Bounds on LiH₅⁶⁺ (line, R = 1.5 bohr) carried over from other molecules

Two electrons move in the continuum around fixed nuclei: H(1), H(2), Li, H(3), H(4) and H(5) lie on a line in that order, with spacing R, where R = 1.5. In atomic units Ĥ = h₁ + h₂ + 1/r₁₂, with h = −∇²/2 − 1/r_H(1) − 1/r_H(2) − 3/r_Li − 1/r_H(3) − 1/r_H(4) − 1/r_H(5). Energies omit the nuclear repulsion, 3·1/1.5 + 2·3/1.5 + 2·1/3 + 2·3/3 + 2·1/4.5 + 3/4.5 + 2·1/6 + 1/7.5 ≈ 10.244. The point group is C∞v, of whose rotations about the z axis only multiples of 45° are used to sort the states. How well do certified results for other charges and sizes bound the energy E of its lowest singlet and triplet, with no new integral?

Bounds are rounded outwards (lower ones down, upper ones up), with L/κ and its weighted sum rounded down and the cost of missing charge up. Percentages come from the printed numbers.

Let another molecule have the certified lower bound L, and fit on some of these centres when enlarged κ times. Scaling gives κT − ΣZ/r + 1/r₁₂ ≥ L/κ with its charges Z, where T is the kinetic energy. From a library of solved molecules of comparable charge and size, a linear program picks some, with weights w that use no more repulsion than Ĥ has (Σw ≤ 1), and leave a share t = 1 − Σwκ ≥ 0 of T. If charges totalling z are missing once w is rounded down, they and tT are bounded like a hydrogenic atom, which costs z²/t for singlets and 5z²/(8t) for triplets. Then E is at least Σ wL/κ less that cost. Each row names a molecule, its charges and the centres that it is put on, and κ is the first two centres' distance here over that in the molecule (rounded up if irrational). The linear program is run with molecules of up to two, five and then six centres, and a run is left out if it closes under a tenth of the remaining gap to the direct upper bound below.

singlets of diatomics | L | κ | Z at H(1) | Z at H(2) | Z at Li | Z at H(3) | Z at H(4) | Z at H(5) | L/κ | w
Be₂⁶⁺ (4, 4) on H(1), Li | −18.805 | 3/2.5 = 1.2 | 4 | 0 | 4 | 0 | 0 | 0 | −15.671 | 0.25
Be₂⁶⁺ (4, 4) on Li, H(4) | −18.805 | 3/2.5 = 1.2 | 0 | 0 | 4 | 0 | 4 | 0 | −15.671 | 0.125
Be₂⁶⁺ (4, 4) on H(3), H(5) | −18.805 | 3/2.5 = 1.2 | 0 | 0 | 0 | 4 | 0 | 4 | −15.671 | 0.125
C₂¹⁰⁺ (6, 6) on H(2), Li | −44.857 | 1.5/1.25 = 1.2 | 0 | 6 | 6 | 0 | 0 | 0 | −37.381 | 1/6
C₂¹⁰⁺ (6, 6) on Li, H(3) | −44.857 | 1.5/1.25 = 1.2 | 0 | 0 | 6 | 6 | 0 | 0 | −37.381 | 1/12
C₂¹⁰⁺ (6, 6) on H(4), H(5) | −44.857 | 1.5/1.25 = 1.2 | 0 | 0 | 0 | 0 | 6 | 6 | −37.381 | 1/12
weighted sum |  | 1 | 1 | 1 | 3 | 1 | 1 | 1 | −20.2959 | 5/6

No charge is missing, so E ≥ −20.2959.

singlets of up to four centres | L | κ | Z at H(1) | Z at H(2) | Z at Li | Z at H(3) | Z at H(4) | Z at H(5) | L/κ | w
LiHe₂H⁶⁺ (2, 2, 3, 1) on H(5), H(4), Li, H(2) | −11.584 | 1.5/1.25 = 1.2 | 0 | 1 | 3 | 0 | 2 | 2 | −9.654 | 0.5
LiHe₂H⁶⁺ (2, 3, 1, 2) on H(3), Li, H(2), H(1) | −13.778 | 1.5/1.25 = 1.2 | 2 | 1 | 3 | 2 | 0 | 0 | −11.482 | 1/18
LiHe₂H⁶⁺ (2, 3, 1, 2) on H(3), Li, H(2), H(1) | −11.298 | 1.5/2 = 0.75 | 2 | 1 | 3 | 2 | 0 | 0 | −15.064 | 4/9
weighted sum |  | 1 | 1 | 1 | 3 | 1 | 1 | 1 | −12.1600 | 1

No charge is missing, so E ≥ −12.1600. From above, the library's best singlet trial function for this shape, that of HeH₅⁵⁺ (1, 1, 2, 1, 1, 1) on H(1), H(2), Li, H(3), H(4), H(5), with κ = 0.75, has T ≤ 2.855, 1/r₁₂ ≤ 0.899 and Σ1/r ≥ 0.504 at H(1), 1.033 at H(2), 3.270 at Li, 1.093 at H(3), 0.524 at H(4) and 0.340 at H(5), so E ≤ 2.855/0.75² + (0.899 − 0.504 − 1.033 − 3·3.270 − 1.093 − 0.524 − 0.340)/0.75 ≤ −11.464.

triplets of diatomics | L | κ | Z at H(1) | Z at H(2) | Z at Li | Z at H(3) | Z at H(4) | Z at H(5) | L/κ | w
Be₂⁶⁺ (4, 4) on H(1), Li | −18.805 | 3/2.5 = 1.2 | 4 | 0 | 4 | 0 | 0 | 0 | −15.671 | 0.25
Be₂⁶⁺ (4, 4) on Li, H(4) | −18.805 | 3/2.5 = 1.2 | 0 | 0 | 4 | 0 | 4 | 0 | −15.671 | 0.125
Be₂⁶⁺ (4, 4) on H(3), H(5) | −18.805 | 3/2.5 = 1.2 | 0 | 0 | 0 | 4 | 0 | 4 | −15.671 | 0.125
C₂¹⁰⁺ (6, 6) on H(2), Li | −44.837 | 1.5/1.25 = 1.2 | 0 | 6 | 6 | 0 | 0 | 0 | −37.365 | 1/6
C₂¹⁰⁺ (6, 6) on Li, H(3) | −44.837 | 1.5/1.25 = 1.2 | 0 | 0 | 6 | 6 | 0 | 0 | −37.365 | 1/12
C₂¹⁰⁺ (6, 6) on H(4), H(5) | −44.837 | 1.5/1.25 = 1.2 | 0 | 0 | 0 | 0 | 6 | 6 | −37.365 | 1/12
weighted sum |  | 1 | 1 | 1 | 3 | 1 | 1 | 1 | −20.2905 | 5/6

No charge is missing, so E ≥ −20.2905.

triplets of up to five centres | L | κ | Z at H(1) | Z at H(2) | Z at Li | Z at H(3) | Z at H(4) | Z at H(5) | L/κ | w
BHeH⁶⁺ (2, 1, 5) on H(5), H(4), Li | −18.208 | 1.5/1 = 1.5 | 0 | 0 | 5 | 0 | 1 | 2 | −12.139 | 0.11
LiHe₂H⁶⁺ (2, 3, 1, 2) on H(2), Li, H(4), H(5) | −11.049 | 1.5/1.25 = 1.2 | 0 | 2 | 3 | 0 | 1 | 2 | −9.208 | 0.25
LiHe₂H⁶⁺ (2, 3, 1, 2) on H(3), Li, H(2), H(1) | −10.100 | 1.5/2 = 0.75 | 2 | 1 | 3 | 2 | 0 | 0 | −13.467 | 0.28
LiHe₂H⁶⁺ (3, 1, 2, 2) on Li, H(3), H(4), H(5) | −9.888 | 1.5/2 = 0.75 | 0 | 0 | 3 | 1 | 2 | 2 | −13.184 | 0.06
LiHe₂H⁶⁺ (3, 2, 1, 2) on Li, H(3), H(4), H(5) | −10.073 | 1.5/2 = 0.75 | 0 | 0 | 3 | 2 | 1 | 2 | −13.431 | 0.08
He₃H₂⁶⁺ (2, 1, 2, 1, 2) on H(1), H(2), Li, H(3), H(4) | −8.359 | 1.5/1.5 = 1 | 2 | 1 | 2 | 1 | 2 | 0 | −8.359 | 0.22
weighted sum |  | 1 | 1 | 1 | 3 | 1 | 1 | 1 | −11.1126 | 1

No charge is missing, so E ≥ −11.1126.

triplets of up to six centres | L | κ | Z at H(1) | Z at H(2) | Z at Li | Z at H(3) | Z at H(4) | Z at H(5) | L/κ | w
HeH₅⁵⁺ (1, 1, 2, 1, 1, 1) on H(1), H(2), Li, H(3), H(4), H(5) | −5.831 | 1.5/2 = 0.75 | 1 | 1 | 2 | 1 | 1 | 1 | −7.775 | 1
weighted sum |  | 0.75 | 1 | 1 | 2 | 1 | 1 | 1 | −7.7750 | 1

With z = 1 and t = 0.25, E ≥ −7.7750 − 2.5000 = −10.2750. From above, the library's best triplet trial function for this shape, that of HeH₅⁵⁺ (1, 1, 2, 1, 1, 1) on H(1), H(2), Li, H(3), H(4), H(5), with κ = 0.75, has T ≤ 2.659, 1/r₁₂ ≤ 0.363 and Σ1/r ≥ 0.421 at H(1), 0.790 at H(2), 2.355 at Li, 1.396 at H(3), 1.017 at H(4) and 0.512 at H(5), so E ≤ 2.659/0.75² + (0.363 − 0.421 − 0.790 − 3·2.355 − 1.396 − 1.017 − 0.512)/0.75 ≤ −9.723.

Solving this system directly shows the losses. In brackets is each bound's distance from the direct upper bound, relative to the ionization energy (the ion's ground energy, from a separate trial function, less this level's upper bound: −6.726 + 11.740 = 5.014 for ¹Σ⁺, −6.726 + 9.870 = 3.144 for ³Σ⁺):

spin | direct enclosure | direct, without electron repulsion | carried lower bounds | carried upper bound
singlet | [−11.7403695, −11.7403517] | −13.478 (35%) | −20.2959 (171%), −12.1600 (8.4%) | −11.464 (5.5%)
triplet | [−9.87310, −9.87064] | −10.515 (20%) | −20.2905 (331%), −11.1126 (40%), −10.2750 (13%) | −9.723 (4.7%)

The carried bounds alone put the triplet at least 1.1890 above the singlet.